Ground-state bootstrap of an anharmonic well in a magnetic field

A spinless particle of unit mass and charge moves in ℝ³, with ħ = 1, in a uniform field B = 2 along z. H = ½(p − A)² + V, with A = ½B(−y, x, 0) and
  V = (x² − 1)² + 3(y − x²/4)² + 0.5z² + x²z².
Bound the ground energy E₀ on both sides.

Bounds, including those on trial energies, are rounded outwards (lower ones down, upper ones up). Widths, growth factors and percentages come from the printed numbers, and keep two significant digits.

Expanded,
  H = 0.5p_x² + 0.5p_y² + 0.5p_z² − xp_y + yp_x + 1.1875x⁴ + x²z² − 1.5x²y − 1.5x² + 3.5y² + 0.5z² + 1.
Means are averaged over the symmetries z → −z; x → −x with complex conjugation. The equations of motion are
  i[H, x] = p_x + y
  i[H, y] = p_y − x
  i[H, z] = p_z
  i[H, p_x] = p_y − 4.75x³ − 2xz² + 3xy + 3x
  i[H, p_y] = −p_x + 1.5x² − 7y
  i[H, p_z] = −2x²z − z
and stationarity gives
  O = x: ⟨p_x⟩ + ⟨y⟩ = 0
  O = p_y: −⟨p_x⟩ + 1.5⟨x²⟩ − 7⟨y⟩ = 0
  O = xy: ⟨xp_y⟩ + ⟨yp_x⟩ − ⟨x²⟩ + ⟨y²⟩ = 0
  O = xp_x: ⟨p_x²⟩ + ⟨xp_y⟩ + ⟨yp_x⟩ − 4.75⟨x⁴⟩ − 2⟨x²z²⟩ + 3⟨x²y⟩ + 3⟨x²⟩ = 0
  O = yp_y: ⟨p_y²⟩ − ⟨xp_y⟩ − ⟨yp_x⟩ + 1.5⟨x²y⟩ − 7⟨y²⟩ = 0
No operator lowers the ground energy, so ⟨O†[H, O]⟩ ≥ 0:
  O = x − iy: −⟨xp_y⟩ + ⟨yp_x⟩ + ⟨x²⟩ + ⟨y²⟩ + 1 ≥ 0
  O = p_x + ip_y: −⟨p_x²⟩ − ⟨p_y²⟩ + 4.75⟨x³p_y⟩ + 2⟨xz²p_y⟩ + 1.5⟨x²p_x⟩ − 3⟨xyp_y⟩ − 3⟨xp_y⟩ − 7⟨yp_x⟩ + 7.125⟨x²⟩ + ⟨z²⟩ − 1.5⟨y⟩ + 2 ≥ 0
  O = p_x − ip_y: ⟨p_x²⟩ + ⟨p_y²⟩ − 4.75⟨x³p_y⟩ − 2⟨xz²p_y⟩ − 1.5⟨x²p_x⟩ + 3⟨xyp_y⟩ + 3⟨xp_y⟩ + 7⟨yp_x⟩ + 7.125⟨x²⟩ + ⟨z²⟩ − 1.5⟨y⟩ + 2 ≥ 0
  O = p_x − ix: −⟨p_x²⟩ + ⟨xp_y⟩ − ⟨yp_x⟩ − 4.75⟨x⁴⟩ − 2⟨x²z²⟩ + 3⟨x²y⟩ + 10.125⟨x²⟩ + ⟨z²⟩ − 1.5⟨y⟩ − 1 ≥ 0
  O = p_z − iz: −⟨p_z²⟩ − 2⟨x²z²⟩ + ⟨x²⟩ − ⟨z²⟩ + 1 ≥ 0
Products of x and p are Weyl-ordered.

The lowest Landau level and V ≥ 0 give E₀ ≥ 1. With mixed moments, H equals 2.1 + x²z² + Σ v†Gv, where the positive pivots of G's Gaussian elimination show that it is a sum of squares:
  v = (ip_y, p_x, y, x², ix, 1), G = [0.5, 0.286, 1.28, −0.249, −0.5, 0; 0.286, 0.5, 0.5, 0, −0.448, 0; 1.28, 0.5, 3.5, −0.75, −1.17, 0; −0.249, 0, −0.75, 1.1875, 0.181, −1.04; −0.5, −0.448, −1.17, 0.181, 0.58, 0; 0, 0, 0, −1.04, 0, 1.12], pivots ≈ 0.50, 0.34, 0.063, 1.0, 0.0019, 0.038
    v†Gv = 0.5p_x² + 0.5p_y² − xp_y + yp_x + 1.1875x⁴ − 1.5x²y − 1.5x² + 3.5y² − 0.608
  v = (ip_z, z), G = [0.5, 0.492; 0.492, 0.5], pivots ≈ 0.50, 0.016
    v†Gv = 0.5p_z² + 0.5z² − 0.492
So E₀ ≥ 2.1.

By themselves, squares O†O with O above weight 2 add nothing, since their leading terms can't cancel. They count in the rows that impose both ⟨O†O⟩ ≥ 0 and ⟨O†[H, O]⟩ ≥ 0. The weights are 1 for x and z and 2 for y and each momentum. The table has the least and greatest ⟨H⟩ that the constraints allow, for all O up to a weight, from exactly checked semidefinite duals. The width between them is relative to E₀ − min V ≈ 3.10.

constraints | free moments | lower | upper | width | seconds
squares only | 18 | 2.15 | none | — | 0.06
both, weight 2 | 10 | 2.15 | 3.54 | 0.45 | 0.1
both, weight 3 | 30 | 3.069 | 3.29 | 0.071 | 0.3
both, weight 4 | 65 | 3.09581 | 3.0971 | 4.2×10⁻⁴ | 2
both, weight 5 | 139 | 3.0959589 | 3.0959715 | 4.1×10⁻⁶ | 17
both, weight 6 | 239 | 3.09596219 | 3.09596222 | 9.7×10⁻⁹ | 200

A trial state with 24 oscillator states a mode gives E₀ ≤ 3.09596222. With constraints left out at weight 4, each bound's distance from the opposite end of the best interval, [3.09596219, 3.09596222], grows by the factor in brackets:

restriction | lower | upper
momenta appear in no product | 3.044 (×340) | 3.45 (×310)
no product of two momenta | 3.0927 (×21) | 3.136 (×35)
no O above weight 2 mixes variables | 2.98 (×760) | 3.48 (×340)
⟨O†[H, O]⟩ ≥ 0 only to weight 3, stationarity kept | 3.070 (×170) | 3.28 (×160)
⟨O†O⟩ only to weight 3 | 3.0923 (×24) | 3.142 (×40)

With ⟨H⟩ at most the trial state's energy, the constraints bound other means, beside uncertified values.

mean of | certified at weight 4 | an optimum with squares only
L = xp_y − yp_x | [0.1575, 0.1593] | 0.70
x² + y² | [0.6527, 0.6544] | 1.27
y | [0.11427, 0.11465] | 0.26
x² − y² | [0.2613, 0.2629] | 0.80
(x² + y²)² | [0.8109, 0.8136] | not fixed

The trial states (x + iy)ᵐ exp(−(x² + y²)/4v − z²/1.52) have energies
  m = 0: 0.25/v + 1443/950 + 2.38v + 3.5625v² ≤ 3.337 at v = 0.25
  m = 1: 0.5/v + 493/950 + 4.76v + 10.6875v² ≤ 4.354 at v = 0.23
At B = 0, weight 4 and a trial state put the ground energy in [2.833187, 2.833264], so the diamagnetic shift is in [0.2626981, 0.2627753]. Keeping the zero-field state adds B²⟨x² + y²⟩/8 ≈ 0.3526, which is 34% above the shift's upper bound. In other fields, at weight 4:

B | E₀ | ⟨xp_y − yp_x⟩
1 | [2.90191, 2.90234] | [0.0744, 0.0749]
3 | [3.3860, 3.3911] | [0.257, 0.271]
4 | [3.742, 3.757] | [0.380, 0.439]